Bosons with frustrated hopping on the body-centred tetragonal lattice at filling 1/3

Each site of the infinite body-centred tetragonal lattice (square layers, each site above the centre of a square) holds any number of bosons, n = b†b. A site has 4 in-plane bonds and 8 interlayer bonds.
H = Σ_in-plane K_ij + ½ Σ_interlayer K_ij + Σ u_i, with K_ij = b_i†b_j + h.c. and u = 6n(n − 1).
Bound e, the lowest energy per site at mean density ⟨n⟩ = 1/3.

Bounds and percentage ranges are rounded outwards (lower ends down, upper ends up). Gaps and other percentages come from the printed numbers.

Anderson's bound writes H as a sum of overlapping cluster Hamiltonians h, each at least its lowest level. A chemical potential handles the density: replacing u by v = u + 8n shifts e by 8/3. Each h conserves N = Σ n, so small N can be diagonalized (levels at or near the minimum are rounded down, to certified floors). For the tail of large N, h is bounded by a sum of one-site floors, since ±K_ij ≤ n_i + n_j.
An in-plane bond has h = K₁₂ + (1/8)(v₁ + v₂). On |0, 2⟩, |1, 1⟩, |2, 0⟩ it is [7/2, √2, 0; √2, 2, √2; 0, √2, 7/2]. For N = 0…2 the lowest levels are 0, −0.0001, 0.614. For whole n the floor is 0.75n² − 0.75n ≥ 0 on each end, so h ≥ 0 for all N.
An interlayer bond has 1/2 times the h of an in-plane bond.
So e ≥ −8/3 + 2 × (−0.0001) + 4 × (−0.0001) ≥ −2.668.

Trial states bound e from above. The best Gutzwiller product of one-site states that was found has probabilities P(0), P(1), … ≈ 0.676, 0.314, 0.010, <0.001, … with |⟨b⟩| = 0.54; its phases are optimized over a 2-site cell. From its unrounded amplitudes, on-site energy 0.116 and hopping −1.164 give e ≤ −1.048. Products of clusters of 2 sites, holding 1/4 of the in-plane bonds, give −1.055. Those of 4 sites, holding 1/2 of the in-plane bonds, give −1.064.

In the table, a cluster's bonds first have equal weights within a class, each with its share of its ends. Then each u, n and bond gets its own weight. The chemical potential is optimized for every entry. Sectors up to the listed N are certified one by one. A 4-clique is four mutually bonded sites. Gaps from the reweighted bounds to −1.064 are relative to T = 1.17, the size of the hopping energy in the cluster product.
clusters | sites | N ≤ | states in the largest sector | e ≥ (equal) | e ≥ (reweighted) | gap | seconds
bonds | 2, 2 | 24 | 25 | −2.667 | −2.667 | 137% | 0.3
pairs of adjacent bonds of one class | 3, 3 | 4 | 15 | −2.667 | −2.667 | 137% | 0.07
triangles | 3 | 4 | 15 | −1.778 | −1.501 | 37% | 0.04
4-cliques | 4 | 6 | 84 | −1.334 | −1.334 | 23% | 0.07

At the optimum the 4-site cluster has N = 0, 1 and 2 with weights 0.29, 0.08 and 0.63, and P(n) ≈ 0.667, 0.333, <0.001, …, against 0.675, 0.316, 0.009, <0.001, … in the cluster product. Thus −1.334 ≤ e ≤ −1.064, and the Gutzwiller bound is too high by 1.3% to 25% of T.

With the hopping scaled by s, using reweighted 4-cliques:
s | e ≥ | Gutzwiller e ≤ | its largest |⟨b⟩|
1/4 | −0.334 | −0.234 | 0.50
1/2 | −0.667 | −0.489 | 0.51
3/4 | −1.001 | −0.762 | 0.53
5/4 | −1.667 | −1.343 | 0.55
3/2 | −2.001 | −1.645 | 0.55
2 | −2.667 | −2.265 | 0.56
As e is concave in s, the true hopping energy at s = 1 is at least (−2.667 + 1.064)/1 = −1.603 and at most (−1.064 + 0.334)/0.75 < −0.973.